The two lowest ²S levels of Fe²³⁺, by Lehmann's method

Fe²³⁺ has three electrons around a clamped point nucleus of charge Z = 26. In the continuum, H = Σᵢ(pᵢ²/2 − 26/rᵢ) + Σᵢ<ⱼ 1/rᵢⱼ hartree. The sector ²S has spin 1/2, L = 0 and even parity, with multiplets at E₁ ≤ E₂ ≤ …. Enclose E₁ and E₂.

Bounds and ranges are rounded outwards (lower ends down, upper ends up), with c and η rounded up. Gaps and the last table's ranges come from the printed numbers.

For a large nuclear charge Z, first-order perturbation theory gives:
order as Z → ∞ | configuration | energy | at Z = 26
1 | 1s²2s | −(9/8)Z² + 1.0228Z | −733.91
2 | 1s²3s | −(19/18)Z² + 0.8182Z | −692.28
3 | 1s²4s | −(33/32)Z² + 0.7379Z | −677.94

Lehmann's method needs a proved count of the ²S levels below some ρ. Bazley's inequality 1/r₁₂ ≥ P(P r₁₂ P)⁻¹P gives solvable Hamiltonians below H, where P projects on pairs from a set of hydrogenic and compact Slater-type orbitals. All omitted orbitals of each l are lowered to the first of them (marked ≥) and feel no repulsion, so the lowest state that uses one is infinitely degenerate, and caps every bound.
orbitals | states | cap (core + omitted orbitals) | E₁ ≥ | E₂ ≥ | E₃ ≥
no repulsion | – | – | −760.5 | −713.556 | −697.125
1s–4s | 20 | ¹S + ≥5s at −677.139 | −739.310 | −696.975 | −682.418
1s–4s + 5 compact | 104 | ¹S + ≥5s at −673.978 | −735.297 | −693.469 | −679.139
1s–5s + 14 compact | 736 | ¹S + ≥6s at −669.607 | −734.724 | −692.972 | −678.611
1s–7s + 25 compact | 2974 | ¹S + ≥8s at −665.404 | −734.564 | −692.837 | −678.441

From above, 450 Gaussians exp(−Σ aᵢⱼ rᵢ·rⱼ), projected on ²S, give E₁ ≤ −734.31589 and E₂ ≤ −692.58653. E₁ and E₂ are at least 41 apart; E₂ and E₃ are at least 14 apart. So exactly two levels lie below ρ = −678.441.

If (H − x)(H − ρ)/(H + c) is negative on a j-dimensional trial space, with H + c > 0, at least j levels lie between x and ρ. For normalized Ritz vectors ψᵢ with values Uᵢ, the inverse is needed only on Rᵢ = (H − Uᵢ)ψᵢ, and only from above (Goerisch). Split H into kinetic and potential energy, T + V. In this sector H ≥ −734.564, so a dilation gives 0.78T + V ≥ −734.564/0.78. Hence H + c ≥ 0.22(T + 400) for c = 1030 ≥ 0.22 × 400 + 734.564/0.78. Heat kernels then give a matrix η ≥ ⟨Rᵢ,(T + 400)⁻¹Rⱼ⟩. As (ρ + c)/0.22 ≤ 1600, level i loses about 1600ηᵢᵢ/(ρ − Uᵢ) while that is well below the spacings. Otherwise a higher vector's loss can drag down the levels beneath it. The proved bounds solve the whole 2×2 problem, in ball arithmetic.
10 Gaussians (0.6 s):
  U₁ = −732.736, ‖R₁‖² = 119000, η₁₁ = 1.34, proved E₁ ≥ −798.8
  U₂ = −691.268, ‖R₂‖² = 115000, η₂₂ = 1.26, proved E₂ ≥ −766.9
30 Gaussians (2.8 s):
  U₁ = −734.240, ‖R₁‖² = 34900, loss ≈ 1600 × 0.0601/55.8 = 1.7, proved E₁ ≥ −735.97
  U₂ = −692.523, ‖R₂‖² = 33200, loss ≈ 1600 × 0.0506/14.1 = 5.7, proved E₂ ≥ −698.15
80 Gaussians (6.9 s):
  U₁ = −734.3131, ‖R₁‖² = 8570, loss ≈ 1600 × 0.00280/55.9 = 0.080, proved E₁ ≥ −734.3933
  U₂ = −692.583, ‖R₂‖² = 9010, loss ≈ 1600 × 0.00327/14.1 = 0.37, proved E₂ ≥ −692.952
200 Gaussians (26 s):
  U₁ = −734.31579, ‖R₁‖² = 2170, loss ≈ 1600 × 1.51×10⁻⁴/55.9 = 0.0043, proved E₁ ≥ −734.32010
  U₂ = −692.5864, ‖R₂‖² = 2090, loss ≈ 1600 × 1.34×10⁻⁴/14.1 = 0.015, proved E₂ ≥ −692.6016
450 Gaussians (91 s):
  U₁ = −734.31589, ‖R₁‖² = 835, loss ≈ 1600 × 4.10×10⁻⁵/55.9 = 0.0012, proved E₁ ≥ −734.31707
  U₂ = −692.58653, ‖R₂‖² = 809, loss ≈ 1600 × 5.26×10⁻⁵/14.1 = 0.0060, proved E₂ ≥ −692.59248

Lower bounds with 450 Gaussians, and gaps relative to binding energies of about 74.4 and 32.7:
method | E₁ | E₂
comparison Hamiltonian | −734.564 (0.33%) | −692.837 (0.77%)
Lehmann without the weight 1/(H + c) | −750.8 (22%) | −748.3 (170%)
one vector, ρ = the next comparison level | −734.31741 (0.0020%) | −692.59248 (0.018%)
one vector, ρ = the bound just proved for the level above | −734.31740 (0.0020%) | −692.59248 (0.018%)
both vectors together | −734.31707 (0.0016%) | −692.59248 (0.018%)
For E₁, moving ρ from −692.837 to −678.441 by including the higher vector narrows the gap by a factor of 1.3.

The ²S continuum starts at the lowest ¹S level of Fe²⁴⁺, which a separate calculation puts in [−659.9074, −659.9073]. The best enclosures follow, with each binding energy also written as 288/ν². The last two columns are the trial states', and uncertified.
i | Eᵢ | Eᵢ − E₁ | binding | ν | ⟨Σrᵢ⟩ | repulsion
1 | [−734.31707, −734.31589] | 0 | [74.4084, 74.4098] | [1.967347, 1.967367] | 0.360 | 25.77
2 | [−692.59248, −692.58653] | [41.7234, 41.7306] | [32.6791, 32.6852] | [2.96838, 2.96867] | 0.668 | 20.66